Sobolev-type inequalities for a quartic-plus-sextic potential on the line

(a) A particle on the line has H = −d²/dx² + V with V = x⁶/4 + 4x⁴ (ħ²/2m = 1). E₀ is its lowest energy among odd states. Bound E₀ from below by integrals over the classically allowed region.
(b) As in (a), with V = x⁶ + 4x⁴.
(c) As in (a), with V = 2x⁶ + 4x⁴.

Bounds are rounded outwards (lower ones down, upper ones up), and integrals are rounded up. Gaps and percentages come from the rounded numbers as printed.

(a) Writing ψ = xf(|x|) makes f a radial function in 3 dimensions, with ∇²f = f″ + 2f′/x and weight x². Below, x stands for |x|.

On the line, a well −v binds with energy at most κ², where κ^(2p − 1) = Cₚ∫vᵖ, C₁ = 1/2, C₂ = 3/16 and C₃ = 5/36 (Keller's sharp form of Sobolev's inequality). In the variable ln x, H ≥ μ says that the well x²(μ − V) binds with κ ≤ 1/2. V increases, so for μ = V(R) it is enough that Cₚ∫x^(2p − 1)(μ − V)ᵖ dx over (0, R) is at most (1/2)^(2p − 1).

With x = Rs, μ − V = a(1 − s⁶) + b(1 − s⁴), where a = R⁶/4 and b = 4R⁴. Let Iₚ = ∫x^(2p − 1)(μ − V)ᵖ over (0, R).

I₁ = R²(3a/8 + b/3) = 3R⁸/32 + 4R⁶/3. At R = 0.94, with each term rounded up, that is at most 0.0572 + 0.9199 = 0.9771, within the allowed 1, so E₀ ≥ (1/4)·0.94⁶ + 4·0.94⁴ > 3.295.

I₂ = R⁴(9a²/80 + 27ab/140 + b²/12) = 9R¹⁶/1280 + 27R¹⁴/140 + 4R¹²/3. At R = 0.93, with each term rounded up, that is at most 0.0023 + 0.0699 + 0.5582 = 0.6304, within the allowed 2/3, so E₀ ≥ (1/4)·0.93⁶ + 4·0.93⁴ > 3.153.

I₃ = R⁶(a³/24 + 139a²b/1320 + 5ab²/56 + 8b³/315) = R²⁴/1536 + 139R²²/5280 + 5R²⁰/14 + 512R¹⁸/315. At R = 0.85, with each term rounded up, that is at most 0.0001 + 0.0008 + 0.0139 + 0.0872 = 0.102, within the allowed 9/40, so E₀ ≥ (1/4)·0.85⁶ + 4·0.85⁴ > 2.182.

Upper bound. The mean energy of any trial state is at least E₀. The state f = e^(−ax²/2) has ⟨xⁿ⁺²⟩/⟨xⁿ⟩ = (n + 3)/(2a), and kinetic energy 3a/2. So ⟨H⟩ = 3a/2 + 105/(32a³) + 15/a², which has a minimum near a = 2.82, and a = 3 gives E₀ ≤ 9/2 + 35/288 + 5/3 = 1811/288 < 6.289.

A more flexible state does better. Take f = (1 + x²)φ with φ = e^(−15x²/8), so that f′/φ = −15x³/4 − 7x/4. Averaging over the normalized φ², ⟨xⁿ⁺²⟩/⟨xⁿ⟩ = 2(n + 3)/15, so ⟨x²⟩ = 2/5, ⟨x⁴⟩ = 4/15, ⟨x⁶⟩ = 56/225, ⟨x⁸⟩ = 112/375 and ⟨x¹⁰⟩ = 2464/5625. Then
  norm = ⟨x⁴ + 2x² + 1⟩ = 4/15 + 4/5 + 1 = 31/15
  kinetic = ⟨225x⁶/16 + 105x⁴/8 + 49x²/16⟩ = 7/2 + 7/2 + 49/40 = 329/40
  potential = ⟨x¹⁰/4 + 9x⁸/2 + 33x⁶/4 + 4x⁴⟩ = 616/5625 + 168/125 + 154/75 + 16/15 = 25726/5625
and E₀ ≤ (329/40 + 25726/5625)/(31/15) < 6.193.

So 3.295 ≤ E₀ ≤ 6.193, a gap of 47% of the height above the bottom of the well. Numerically (uncertified) E₀ ≈ 6.1711. On the same scale the lower bounds 3.295, 3.153 and 2.182 miss it by 47%, 49% and 65%, and the upper bounds 6.289 and 6.193 by 1.9% and 0.35%.

(b) With x = Rs, μ − V = a(1 − s⁶) + b(1 − s⁴), where a = R⁶ and b = 4R⁴.

I₁ = R²(3a/8 + b/3) = 3R⁸/8 + 4R⁶/3. At R = 0.9, with each term rounded up, that is at most 0.1615 + 0.7086 = 0.8701, within the allowed 1, so E₀ ≥ 0.9⁶ + 4·0.9⁴ > 3.15.

I₂ = R⁴(9a²/80 + 27ab/140 + b²/12) = 9R¹⁶/80 + 27R¹⁴/35 + 4R¹²/3. At R = 0.9, with each term rounded up, that is at most 0.0209 + 0.1765 + 0.3766 = 0.574, within the allowed 2/3, so E₀ ≥ 0.9⁶ + 4·0.9⁴ > 3.15.

I₃ = R⁶(a³/24 + 139a²b/1320 + 5ab²/56 + 8b³/315) = R²⁴/24 + 139R²²/330 + 10R²⁰/7 + 512R¹⁸/315. At R = 0.85, with each term rounded up, that is at most 0.0009 + 0.0118 + 0.0554 + 0.0872 = 0.1553, within the allowed 9/40, so E₀ ≥ 0.85⁶ + 4·0.85⁴ > 2.46.

Upper bound. The state f = e^(−ax²/2) has ⟨xⁿ⁺²⟩/⟨xⁿ⟩ = (n + 3)/(2a), and kinetic energy 3a/2. So ⟨H⟩ = 3a/2 + 105/(8a³) + 15/a², which has a minimum near a = 3.06, and a = 3 gives E₀ ≤ 9/2 + 35/72 + 5/3 = 479/72 < 6.66.

So 3.15 ≤ E₀ ≤ 6.66, a gap of 54% of the height above the bottom of the well. Numerically (uncertified) E₀ ≈ 6.522. On the same scale the lower bounds 3.15, 3.15 and 2.46 miss it by 52%, 52% and 62%, and the upper by 2.1%.

(c) With x = Rs, μ − V = a(1 − s⁶) + b(1 − s⁴), where a = 2R⁶ and b = 4R⁴.

I₁ = R²(3a/8 + b/3) = 3R⁸/4 + 4R⁶/3. At R = 0.89, with each term rounded up, that is at most 0.2953 + 0.6627 = 0.958, within the allowed 1, so E₀ ≥ 2·0.89⁶ + 4·0.89⁴ > 3.503.

I₂ = R⁴(9a²/80 + 27ab/140 + b²/12) = 9R¹⁶/20 + 54R¹⁴/35 + 4R¹²/3. At R = 0.88, with each term rounded up, that is at most 0.0583 + 0.2577 + 0.2876 = 0.6036, within the allowed 2/3, so E₀ ≥ 2·0.88⁶ + 4·0.88⁴ > 3.327.

I₃ = R⁶(a³/24 + 139a²b/1320 + 5ab²/56 + 8b³/315) = R²⁴/3 + 278R²²/165 + 20R²⁰/7 + 512R¹⁸/315. At R = 0.84, with each term rounded up, that is at most 0.0051 + 0.0364 + 0.0875 + 0.0705 = 0.1995, within the allowed 9/40, so E₀ ≥ 2·0.84⁶ + 4·0.84⁴ > 2.694.

Upper bound. The state f = e^(−ax²/2) has ⟨xⁿ⁺²⟩/⟨xⁿ⟩ = (n + 3)/(2a), and kinetic energy 3a/2. So ⟨H⟩ = 3a/2 + 105/(4a³) + 15/a², which has a minimum near a = 3.30, and a = 3 gives E₀ ≤ 9/2 + 35/36 + 5/3 = 257/36 < 7.139.

A more flexible state does better. Take f = (1 + 3x²/2)φ with φ = e^(−9x²/4), so that f′/φ = −27x³/4 − 3x/2. Averaging over the normalized φ², ⟨xⁿ⁺²⟩/⟨xⁿ⟩ = (n + 3)/9, so ⟨x²⟩ = 1/3, ⟨x⁴⟩ = 5/27, ⟨x⁶⟩ = 35/243, ⟨x⁸⟩ = 35/243 and ⟨x¹⁰⟩ = 385/2187. Then
  norm = ⟨9x⁴/4 + 3x² + 1⟩ = 5/12 + 1 + 1 = 29/12
  kinetic = ⟨729x⁶/16 + 81x⁴/4 + 9x²/4⟩ = 105/16 + 15/4 + 3/4 = 177/16
  potential = ⟨9x¹⁰/2 + 15x⁸ + 14x⁶ + 4x⁴⟩ = 385/486 + 175/81 + 490/243 + 20/27 = 925/162
and E₀ ≤ (177/16 + 925/162)/(29/12) = 21737/3132 < 6.941.

So 3.503 ≤ E₀ ≤ 6.941, a gap of 50% of the height above the bottom of the well. Numerically (uncertified) E₀ ≈ 6.8954. On the same scale the lower bounds 3.503, 3.327 and 2.694 miss it by 49%, 52% and 61%, and the upper bounds 7.139 and 6.941 by 3.5% and 0.66%.